The saturation field of the Hubbard model with correlated hopping on a chain with four-rings and five sites per cell

Spin-½ electrons move on an infinite one-dimensional lattice with sites A, B, C, D and E in each cell. Each cell's bonds, with the far end's cell offset in brackets, are of two types:
  α: A–B, A–E, B–D, D–E
  β: B–C, C–E, B–C(1), E–C(1)
Coordination numbers are 2 for A and D, and 4 for B, C and E.

  H = Σ_bonds [−t T_ij + κ(X_ij + X_ji)] + Σ_sites U d_i,

with T_ij = Σ_σ (c†_iσ c_jσ + h.c.), n_i = n_i↑ + n_i↓, d_i = n_i↑ n_i↓ and X_ij = Σ_σ (c†_iσ c_jσ + h.c.) n_i,−σ. Here t = 1, κ = 0.6 and U = 5. There is n = 1 electron per site. A field adds −ω times the total Sᶻ. What is the least ω = ω_c at which the state with all spins up is a ground state?

Bounds are rounded outwards (lower ones down, upper ones up), and Lanczos's values of Δ up. Percentages come from the printed bounds.

A lower bound on ω_c. The polarized state cannot hop, and is an eigenstate of H with energy 0 per site. If one flipped spin changes H by Δ, a dilute gas of them wins for ω < −Δ. Apply S⁻_A − 2 S⁻_B + 3 S⁻_C + S⁻_D − 2 S⁻_E, summed over the cells R with phase exp(ikR) at k = 0. Lanczos's recursion from this state has the diagonal elements 0, 5, 18620/3749, ≈4.1709, ≈3.7079 and squared couplings 1088/475, 29992/8075, ≈0.91130, ≈6.7072. Numbers marked ≈ are rounded from exact fractions, which the later steps use. Two vectors give Δ = 2.5 − √(6.25 + 1088/475) ≤ −0.4224, and further ones −0.4776, −0.4799 and −0.4812.
A larger basis has every configuration, up to translation, that H reaches in a few steps from a flip within one site. With 143 of them, the lowest Δ is about −0.483 at k = 0, −0.478 at π/6, −0.463 at π/3, −0.440 at π/2, −0.410 at 2π/3, −0.379 at 5π/6 and −0.362 at π. At k = 0 the proved bounds are:
steps | configurations | ω_c is at least
1 | 21 | 0.4266
2 | 43 | 0.4816
3 | 67 | 0.4831
4 | 93 | 0.4832
Going on to 293 configurations adds nothing at this precision.
The flip can also fall apart. A hole at k = 0 changes H by at most −3.4641, and a distant down electron at k = 0 by at most 4.3072, which together prove nothing.

An upper bound. Spread the terms of one cell of H − ωSᶻ − μ Σ n_i over equivalent places in a cluster operator h, or in several (I, II, …). The whole is then a positive sum of symmetric copies of these, so if all spins up is lowest in each, it is an exact ground state. The table has the least ω for which this was proved, with each type of term's total shared equally and with the shares optimized. In equal sharing, each of several clusters counts once for every symmetric copy that it has per cell. The equivalent sites are A ~ D and B ~ E. Sites are named by position, so B1 is site B of cell 1.
row | sites | bonds | equal weights | optimized | excess over 0.4832 | seconds
(a) | A0 B0; B0 C0 | 1α; 1β | 1.561 | 1.178 | 144% | <0.1
(b) | A0 B0 C0 | 1α 1β | 1.031 | 1.031 | 113% | <0.1
(c) | A0 B0 C0 E0 | 2α 2β | 0.824 | 0.824 | 71% | <0.1
(d) | A0 B0 C0 D0 E0 | 4α 2β | 0.794 | 0.794 | 64% | 0.1
(e) | A0 B0 C0 D0 E0 C1 | 4α 4β | 0.619 | 0.619 | 28% | 0.6
(f) | A0 B0 C0 D0 E0 B1 C1 | 4α 5β | 0.738 | 0.554 | 15% | 3

Row (a), with sites numbered from 1 as listed, has bonds α 12 in I and β 12 in II. At ω = 1.18 and μ = 3.244, take
  h on I = −4 T_12 + 2.4 X_12 + 2.4 X_21 + 10 d_1 + 1.216 d_2 − 6.488 n_1 − 1.584 n_2 − 2.36 Sᶻ_1 − 1.01 Sᶻ_2.
  h on II = −4 T_12 + 2.4 X_12 + 2.4 X_21 + 8.784 d_1 + 5 d_2 − 4.904 n_1 − 3.244 n_2 − 1.35 Sᶻ_1 − 1.18 Sᶻ_2.
All spins up has −9.757 and −9.413. With Sᶻ lower by ½, 1, 3/2, … the lowest levels exceed that by about 0.0006, 0.003, 2.04, 3.37 on I; 0.61, 0.003, 1.89, 2.53 on II. So ω_c ≤ 1.18. The table's 1.178 has a separate certificate, not shown, with less rounded coefficients.

Row (b) has bonds α 12, β 23. At ω = 1.04 and μ = 3.527, take
  h = −4 T_12 − 4 T_23 + 2.4 X_12 + 2.4 X_21 + 2.4 X_23 + 2.4 X_32 + 10 d_1 + 10 d_2 + 5 d_3 − 7.054 n_1 − 7.054 n_2 − 3.527 n_3 − 2.08 Sᶻ_1 − 2.08 Sᶻ_2 − 1.04 Sᶻ_3.
All spins up has −20.235. The levels exceed that by about 0.86, 0.01, 1.95, 1.67, 4.51, 5.20. So ω_c ≤ 1.04. The table's 1.031 has a separate certificate.

Row (d) has bonds α 12 15 24 45, β 23 35. At ω = 0.8 and μ = 3.886, take
  h = −4(T_12 + T_15 + T_24 + T_45)/4 − 4(T_23 + T_35)/2 + 2.4(X_12 + X_15 + X_42 + X_45)/4 + 2.4(X_21 + X_24 + X_51 + X_54)/4 + 2.4(X_23 + X_53)/2 + 2.4(X_32 + X_35)/2 + 10(d_1 + d_4)/2 + 10(d_2 + d_5)/2 + 5 d_3 − 7.772(n_1 + n_4)/2 − 7.772(n_2 + n_5)/2 − 3.886 n_3 − 1.6(Sᶻ_1 + Sᶻ_4)/2 − 1.6(Sᶻ_2 + Sᶻ_5)/2 − 0.8 Sᶻ_3.
All spins up has −21.43. The levels exceed that by about 0.82, 0.006, 1.23, 0.65, 2.03, 1.45, 2.83, 2.41, 4.02, 4.00. So ω_c ≤ 0.8. The table's 0.794 has a separate certificate.

Row (e) has bonds α 12 15 24 45, β 23 26 35 56. At ω = 0.62 and μ = 3.721, take
  h = −4(T_12 + T_15 + T_24 + T_45)/4 − 4(T_23 + T_26 + T_35 + T_56)/4 + 2.4(X_12 + X_15 + X_42 + X_45)/4 + 2.4(X_21 + X_24 + X_51 + X_54)/4 + 2.4(X_23 + X_26 + X_53 + X_56)/4 + 2.4(X_32 + X_35 + X_62 + X_65)/4 + 10(d_1 + d_4)/2 + 10(d_2 + d_5)/2 + 5(d_3 + d_6)/2 − 7.442(n_1 + n_4)/2 − 7.442(n_2 + n_5)/2 − 3.721(n_3 + n_6)/2 − 1.24(Sᶻ_1 + Sᶻ_4)/2 − 1.24(Sᶻ_2 + Sᶻ_5)/2 − 0.62(Sᶻ_3 + Sᶻ_6)/2.
All spins up has −20.155. The levels exceed that by about 0.42, 0.0007, 0.67, 0.20, 1.14, 0.67, 1.70, 1.22, 2.44, 2.05, 3.06, 3.10. So ω_c ≤ 0.62. The table's 0.619 has a separate certificate.

Row (f) is best, and equal weights reach only 0.619. Result: 0.4832 ≤ ω_c ≤ 0.554. So no larger complex can lie more than 0.0708 per flip below the best of the trial states. The upper bound comes from row (f), by a separate certificate that is not shown.